Local energies of the spin-½ Ising J₁–J₂ chain with a field along x

Each site n ∈ ℤ has a spin Sₙ of length ½ (ħ = 1), and

H = Σₙ [−SᶻₙSᶻₙ₊₁ − 0.5 SᶻₙSᶻₙ₊₂ − 0.75 Sˣₙ].

Bound the ground-state energy per site, e, by Barta's inequality with Jastrow functions.

Bounds are rounded outwards (lower ones down, upper ones and ⟨H⟩ up), but a fraction's decimal after ≈ is rounded to the nearest. Gaps come from the printed bounds.

No off-diagonal element in the z basis is positive. The ground state is then nonnegative, so for any ψ > 0, e is an average of the local energy Hψ/ψ per site over configurations, and at least its minimum.

For ψ = 1 the local energy is −0.75 on the repeated pattern ↑, −0.25 on ↑↓ and −0.375 on ↑↑↑↓, and a search of all patterns finds nothing lower than −0.75.

For ψ = Πₙ u^(2 SᶻₙSᶻₙ₊₁), lowering Sᶻₙ multiplies ψ by u^(−2Sᶻₙ₋₁ − 2Sᶻₙ₊₁) (with the values before the move).

pattern | local energy | at u = 4/3
↑ | −0.375 − 0.375u⁻² | −0.5859
↑↓ | 0.125 − 0.375u² | −0.5417
↑↑↓ | −0.125 − 0.125u² | −0.3472
↑↑↑↓ | −0.1875 − 0.09375(u⁻² + u²) | −0.4069

Each piece of the local energy depends on at most three consecutive spins, so a configuration is a path through overlapping words, and the lowest is a cycle. The table shows a few, including the lowest from a search of them all, the pattern ↑, so e ≥ −75/128 ≈ −0.5859. In units of 1/384, the pieces that depend on a word's last spin and on none later add up to −225 on ↑↑↑, 0 on ↑↑↓, −208 on ↑↓↑, −192 on ↑↓↓, −192 on ↓↑↑, −208 on ↓↑↓, 0 on ↓↓↑, −225 on ↓↓↓. Each is at least −225.

For ψ = Πₙ u^(2 SᶻₙSᶻₙ₊₁) v^(2 SᶻₙSᶻₙ₊₂), lowering Sᶻₙ multiplies ψ by u^(−2Sᶻₙ₋₁ − 2Sᶻₙ₊₁) v^(−2Sᶻₙ₋₂ − 2Sᶻₙ₊₂).

pattern | local energy | at u = 4/3, v = 9/7
↑ | −0.375 − 0.375u⁻²v⁻² | −0.5026
↑↓ | 0.125 − 0.375u²v⁻² | −0.2783
↑↑↓ | −0.125 − 0.125u²v² | −0.4923
↑↑↑↓ | −0.09375(u⁻²v² + u²v²) − 0.1875v⁻² | −0.4761
↑↑↓↓ | 0.125 − 0.375v² | −0.4949

With words of five spins, the search finds no cycle below the pattern ↑, so e ≥ −193/384 ≈ −0.5026.

For ψ = Πₙ u^(2 SᶻₙSᶻₙ₊₁) v^(2 SᶻₙSᶻₙ₊₂) w^(2 SᶻₙSᶻₙ₊₃), lowering Sᶻₙ multiplies ψ by u^(−2Sᶻₙ₋₁ − 2Sᶻₙ₊₁) v^(−2Sᶻₙ₋₂ − 2Sᶻₙ₊₂) w^(−2Sᶻₙ₋₃ − 2Sᶻₙ₊₃).

pattern | local energy | at u = 25/19, v = 23/19, w = 9/8
↑ | −0.375 − 0.375u⁻²v⁻²w⁻² | −0.4918
↑↓ | 0.125 − 0.375u²v⁻²w² | −0.4357
↑↑↓ | 0.125 − 0.25w⁻² − 0.125u²v²w⁻² | −0.3231
↑↑↑↓ | −0.09375(u⁻²v²w⁻² + u²v²w²) − 0.1875v⁻² | −0.4917
↑↑↑↓↓↓ | −1/24 − 0.125u⁻²v²w² − 0.25w² | −0.4920

With words of seven spins, the search finds no cycle below the pattern ↑↑↑↓↓↓, so e ≥ −0.4920.

A matrix-product state of bond dimension 16 gives e ≤ −0.4719. Each row below optimizes one factor for every product of z components of its type and of even degree. The factors printed above were simplified, so a row of the same type can do better. A gap is the distance to −0.4719 as a fraction of |e| ≈ 0.4719.

products | factors | e ≥ | gap | some lowest patterns | ⟨H⟩ in ψ | time
pairs, distance ≤ 1 | 1 | −0.576 | 22% | ↑, ↑↓ | −0.427 | 0.01 s
pairs, distance ≤ 2 | 2 | −0.50001 | 6.0% | ↑, ↑↑↓, ↑↑↓↓ | −0.454 | 0.01 s
pairs, distance ≤ 3 | 3 | −0.492 | 4.3% | ↑, ↑↑↑↓, ↑↑↑↓↓↓ | −0.457 | 0.01 s
pairs, distance ≤ 4 | 4 | −0.489 | 3.6% | ↑, ↑↑↑↑↓, ↑↑↑↑↓↓ | −0.458 | 0.02 s
pairs, distance ≤ 5 | 5 | −0.487 | 3.2% | ↑, ↑↑↑↑↑↓, ↑↑↑↓↓↓ | −0.458 | 0.04 s
pairs, distance ≤ 6 | 6 | −0.486 | 3.0% | ↑, ↓, ↑↑↑↑↑↑↓ | not computed | 0.1 s
degree ≤ 4, distance ≤ 5 | 15 | −0.4778 | 1.3% | ↑, ↓, ↑↓↓ | −0.46509 | 0.2 s
degree ≤ 4, distance ≤ 6 | 26 | −0.4764 | 0.95% | ↑, ↓, ↑↑↑↑↑↑↓ | not computed | 1 s

So local energies and that state give −0.4764 ≤ e ≤ −0.4719. The lower bound comes from the optimized factors of the row “degree ≤ 4, distance ≤ 6”, by a separate certificate that is not printed. For comparison, locally translation-invariant density matrices on six spins give e ≥ −0.4773 (0.2 s), a gap of 0.0054, which is 1.2 times wider than the 0.0045 of local energies.